A massless particle in a linear potential with an exponential centre: local-energy bounds for a nonlocal operator

In the continuum in three dimensions (ħ = c = 1), H = |p| + V(r), where |p| = √(−∇²) and V = r − 2e^(−r). Bound the lowest level E for ℓ = 0, ℓ = 1 and ℓ = 3. Gaps are relative to the kinetic energy.

Bounds are rounded outwards (lower ones down, upper ones up). Gaps come from the printed numbers.

Dividing out r^ℓ turns each sector into the radial problem in D = 3 + 2ℓ dimensions. The kernel of |p| is negative off the diagonal, so Barta's inequality survives: E ≥ inf L, with L = V + (|p|ψ)/ψ, for any positive ψ. Take ψ = z^h Q(z), with z = a²/(a² + r²), h = (D + 1)/2 and a polynomial Q. Since z^h is the Poisson kernel, |p| acts on it by a derivative in a, and further derivatives give |p|z^(h+j) = z^h Tⱼ(z)/a, with T₀ = 2hz − 1 and Tⱼ₊₁ = Tⱼ + [Tⱼ/2 − (1 − z)(hTⱼ + zTⱼ′)]/(h + j). For each number of terms, a is chosen anew and linear programs choose Q, which is rounded to integers, and interval arithmetic proves each infimum. The tables show L at a few radii, the Ritz upper bound from the same functions, and the gap between the two bounds.

For ℓ = 0, D = 3, and the recursion starts with T₀ = −1 + 4z, T₁ = −1/4 − 2z + 6z², T₂ = −1/8 − z/2 − 3z² + 8z³ and T₃ = −5/64 − z/4 − 3z²/4 − 4z³ + 10z⁴.
- a = 1 and Q = 1 give L = V + (−1 + 4z) ≥ 1, tightest at r = 0. This ψ has ⟨|p|⟩ = 3/2 and ⟨V⟩ ≈ −0.10095.
- a = 1 and Q = 4 + z give L = V + (−17 + 56z + 24z²)/(4Q) ≥ 1.15, tightest at r ≈ 0 and 1.3.
- a = 0.8 and Q = 39 − 48z + 23z² give L = V + (−1195 + 9620z − 14280z² + 7360z³)/(32Q) ≥ 1.337, tightest at r ≈ 0.53 and 1.1.
- a = 1 and Q = 1 + 334z − 1031z² + 1557z³ − 1196z⁴ + 376z⁵ give L ≥ 1.371, tightest at r ≈ 0.48 and 0.96.
- With four terms the search removed under 15% of the error, so no bound is listed.
terms | L(0.15) | L(0.5) | L(1) | L(2) | L(5) | lower | upper | gap | lower bound's time
1 | 1.34 | 1.49 | 1.26 | 1.53 | 4.14 | 1 | 1.400 | 27% | 6 ms
2 | 1.48 | 1.53 | 1.21 | 1.44 | 4.07 | 1.15 | 1.399 | 17% | 0.2 s
3 | 1.548 | 1.339 | 1.345 | 1.615 | 4.190 | 1.337 | 1.3969 | 4.0% | 0.3 s
6 | 1.549 | 1.372 | 1.372 | 1.378 | 2.026 | 1.371 | 1.3866 | 1.1% | 0.5 s
With up to eight terms Ritz reaches 1.3866, which leaves a gap of 1.1% of the kinetic energy, itself about 1.48.

For ℓ = 1, D = 5, and the recursion starts with T₀ = −1 + 6z, T₁ = −1/6 − 2z + 8z², T₂ = −1/16 − 3z/8 − 3z² + 10z³ and T₃ = −1/32 − 3z/20 − 3z²/5 − 4z³ + 12z⁴.
- a = 1.2 and Q = 1 give L = V + (−5 + 30z)/6 ≥ 2.16, tightest at r ≈ 0 and 1.6. This ψ has ⟨|p|⟩ = 25/12 and ⟨V⟩ ≈ 0.33732.
- a = 1 and Q = 9 − 15z + 8z² give L = V + (−7 + 81z − 144z² + 80z³)/Q ≥ 2.332, tightest at r ≈ 0.63 and 1.7.
- a = 1.2 and Q = 21 − 2z − 31z² + 24z³ give L = V + (−4675 + 33126z + 15024z² − 97440z³ + 69120z⁴)/(288Q) ≥ 2.356, tightest at r ≈ 0.78 and 1.5.
- a = 1.2 and Q = 6 + 500z − 1739z² + 2691z³ − 2043z⁴ + 622z⁵ give L ≥ 2.3844, tightest at r ≈ 0.56, 1.1 and 1.9.
- With two terms the search removed under 15% of the error, so no bound is listed.
terms | L(0.25) | L(0.6) | L(1.5) | L(3) | L(6) | lower | upper | gap | lower bound's time
1 | 2.65 | 2.67 | 2.17 | 2.76 | 5.35 | 2.16 | 2.421 | 14% | 9 ms
3 | 2.946 | 2.337 | 2.341 | 2.866 | 5.424 | 2.332 | 2.3999 | 3.6% | 0.3 s
4 | 2.660 | 2.393 | 2.357 | 2.892 | 5.432 | 2.356 | 2.3956 | 2.1% | 0.3 s
6 | 2.543 | 2.3855 | 2.3914 | 2.570 | 4.284 | 2.3844 | 2.39332 | 0.48% | 0.5 s
With up to eight terms Ritz reaches 2.39330, which leaves a gap of 0.48% of the kinetic energy, itself about 1.87.

For ℓ = 3, D = 9, and the recursion starts with T₀ = −1 + 10z, T₁ = −1/10 − 2z + 12z², T₂ = −1/40 − z/4 − 3z² + 14z³ and T₃ = −1/112 − z/14 − 3z²/7 − 4z³ + 16z⁴.
- a = 1.5 and Q = 1 give L = V + (−2 + 20z)/3 ≥ 3.42, tightest at r ≈ 2.3. This ψ has ⟨|p|⟩ = 3 and ⟨V⟩ ≈ 0.88362.
- a = 1.5 and Q = 5 − 2z give L = V + (−16 + 180z − 80z²)/(5Q) ≥ 3.48, tightest at r ≈ 2.3.
- a = 1.5 and Q = 16 − 32z + 19z² give L = V + (−531 + 8770z − 17640z² + 10640z³)/(60Q) ≥ 3.73, tightest at r ≈ 1.1 and 2.2.
- a = 1.5 and Q = 26 − 63z + 57z² − 17z³ give L = V + (−2349 + 41772z − 103008z² + 96992z³ − 30464z⁴)/(168Q) ≥ 3.741, tightest at r ≈ 1.2 and 2.1.
- a = 1.5 and Q = 47 + 251z − 1552z² + 3054z³ − 2698z⁴ + 915z⁵ give L ≥ 3.754, tightest at r ≈ 1.4 and 2.3.
terms | L(0.3) | L(1) | L(2) | L(4) | L(10) | lower | upper | gap | lower bound's time
1 | 4.56 | 4.21 | 3.46 | 4.12 | 9.48 | 3.42 | 3.884 | 20% | 9 ms
2 | 4.22 | 4.15 | 3.53 | 4.17 | 9.51 | 3.48 | 3.782 | 13% | 0.2 s
3 | 5.083 | 3.744 | 3.737 | 4.371 | 9.623 | 3.73 | 3.7745 | 1.9% | 0.3 s
4 | 4.286 | 3.758 | 3.742 | 4.404 | 9.643 | 3.741 | 3.7737 | 1.4% | 0.4 s
6 | 5.583 | 3.771 | 3.760 | 4.258 | 9.427 | 3.754 | 3.7700 | 0.68% | 0.7 s
With up to eight terms Ritz reaches 3.7698, which leaves a gap of 0.67% of the kinetic energy, itself about 2.37.

The step from ℓ = 0 to ℓ = 1 is between 0.997 and 1.023.